Five strictly correlated electrons in an exponential dot with an exponential core

In the continuous plane, five electrons have a density ρ that is the sum of a part ∝ exp(−2r), holding 1.5, and a part ∝ exp(−2r/3), holding 3.5. Pairs at distance d repel with w = 1/d. V is the least mean repulsion of any plan, a joint distribution of the 5 positions with density ρ.

Bounds on V and on integrals are rounded outwards (lower ones down, upper ones up), and percentages come from the printed numbers unless stated otherwise. The tangent's constant term is rounded down.

For a closed-form bound, project each position stereographically to a unit vector X in three dimensions, with r = 1.5 on the equator. Then 1/d = cc′/|X − X′| for c² = 3/(2.25 + r²). By its tangent in |X − X′|² near 1.6², 1/|X − X′| is at least 0.6933 + 0.2441 X·X′. The pair sums are squares of Σc and ΣcX less self-terms, and a mean square is at least the squared mean. With ∫ρc ≥ 3.617, ∫ρc² ≤ 3.029 and |∫ρcX| ≥ 0.53, this gives V ≥ ½[0.6933(3.617² − 3.029) + 0.2441(0.53² − 3.029)] ≥ 3.14.

Upper bounds. The mean number N(r) within r is 1, 2, … at r = 0.762, 1.41, 2.30, 3.78. Cut ρ into 2000 thin annuli of equal weight, deal them into 400 equally likely configurations, optimize each one's angles and rotate it at random. Placing electrons at N(r) = t, 1 + t, 2 + t, … for 0 < t < 1 gives V ≤ 3.2909, the zigzag t, 2 − t, 2 + t, 4 − t, 4 + t gives 3.2185, and annealing the deal gives 3.2087 (3 s).

Lower bounds. Suppose w ≥ g = u(r) + u(r′) + Σ_{l≤L} K_l(r, r′) cos lθ at all radii and mutual angles θ, where each kernel K_l is positive semidefinite. Summed over all pairs and self-pairs, its term is a sum of squared multipole moments, which average at least those of ρ (zero for l > 0). So V ≥ 4∫ρu + ½∬ρρK₀ − ½Σ∫ρK_l(r, r). A semidefinite program finds g in 18 radial splines, and interval arithmetic checks it everywhere, lowering it slightly where needed. Gaps to the best plan are relative to its repulsion:
L | unknowns | V ≥ | gap | time | g at r = r′ = 1.8
0 | 171 | 2.7918 | 13% | 5 s | 0.278
1 | 342 | 3.1756 | 1.0% | 6 s | 0.379 + 0.118 cos θ
2 | 513 | 3.2005 | 0.26% | 8 s | 0.412 + 0.159 cos θ + 0.024 cos 2θ
3 | 684 | 3.2006 | 0.25% | 9 s | 0.412 + 0.158 cos θ + 0.024 cos 2θ
4 | 855 | 3.2008 | 0.25% | 10 s | 0.412 + 0.160 cos θ + 0.025 cos 2θ
Terms of g under 0.0005 in size are left out.

So 3.2008 ≤ V ≤ 3.2087. What follows is uncertified. In the best plan, multipole fluctuations account for 11% of the unrounded gap (l = 0), 22% (l = 1), 8% (l = 2) and 4% (l = 4). The rest is any other l, w − g on the plan's pairs, and discretization.

The bound's derivative approximates the Kantorovich potential v = δV/δρ; a trap −v would balance the repulsion. The last three columns are averages over the best plan, for an electron at r and for the count within r:
r | N(r) | ρ | v − v(6.9) | r² × outward force | distance to nearest neighbour | count's variance
0.27 | 0.20 | 0.76 | 1.87 | 0.02 | 1.6 | 0.16
0.53 | 0.60 | 0.50 | 1.75 | 0.14 | 1.5 | 0.24
0.81 | 1.08 | 0.33 | 1.60 | 0.38 | 1.5 | 0.07
1.1 | 1.55 | 0.22 | 1.42 | 0.73 | 1.5 | 0.25
1.4 | 1.99 | 0.16 | 1.24 | 1.12 | 1.6 | 0.36
1.8 | 2.49 | 0.10 | 1.03 | 1.57 | 1.9 | 0.25
2.3 | 3.00 | 0.063 | 0.817 | 2.01 | 2.3 | 0.16
2.9 | 3.48 | 0.039 | 0.616 | 2.45 | 2.7 | 0.25
3.6 | 3.91 | 0.023 | 0.439 | 2.92 | 3.2 | 0.28
4.8 | 4.40 | 0.010 | 0.225 | 3.38 | 4.1 | 0.24
6.9 | 4.80 | 0.0025 | 0 | 3.80 | 6.1 | 0.16

How closely the rounded series for g follow w at r = r′ = 1.8:
θ | w | L = 1 | L = 2 | L = 4
15° | 2.128 | 0.493 | 0.586 | 0.588
30° | 1.073 | 0.481 | 0.562 | 0.563
45° | 0.726 | 0.462 | 0.524 | 0.525
60° | 0.556 | 0.438 | 0.480 | 0.480
75° | 0.456 | 0.410 | 0.432 | 0.432
90° | 0.393 | 0.379 | 0.388 | 0.387
105° | 0.350 | 0.348 | 0.350 | 0.349
120° | 0.321 | 0.320 | 0.321 | 0.320
150° | 0.288 | 0.277 | 0.286 | 0.286
180° | 0.278 | 0.261 | 0.277 | 0.277

Each program's dual is a relaxed pair distribution. In any plan 5 + 2⟨Σ_{i<j} cos lθ⟩ is a mean square, but these distributions need to keep it nonnegative only for l ≤ L:
l | L = 1 | L = 2 | L = 4 | plan
1 | 0.6 | 0.3 | 0.3 | 0.3
2 | −8 | 2.1 | 2.1 | 2.1
3 | 13 | 6 | 5 | 6
4 | 9 | 9 | 10 | 8
5 | 0.9 | −0.7 | −1.7 | 1.0
6 | 7 | 11 | 11 | 11

Some of the plan's configurations, as radii and angles from the outermost, with their repulsion before rounding:
8.1 at 0°, 2.4 at 161°, 1.7 at 283°, 1.4 at 44°, 0.18 at 185°: repulsion 3.07
6.1 at 0°, 2.4 at 120°, 2.2 at 251°, 1.1 at 6°, 0.34 at 179°: repulsion 3.15
3.5 at 0°, 3.1 at 101°, 2.3 at 261°, 0.96 at 172°, 0.47 at 5°: repulsion 3.33
5.0 at 0°, 3.1 at 119°, 1.9 at 262°, 0.85 at 12°, 0.59 at 171°: repulsion 3.22
4.6 at 0°, 3.3 at 113°, 1.8 at 268°, 0.78 at 173°, 0.70 at 18°: repulsion 3.27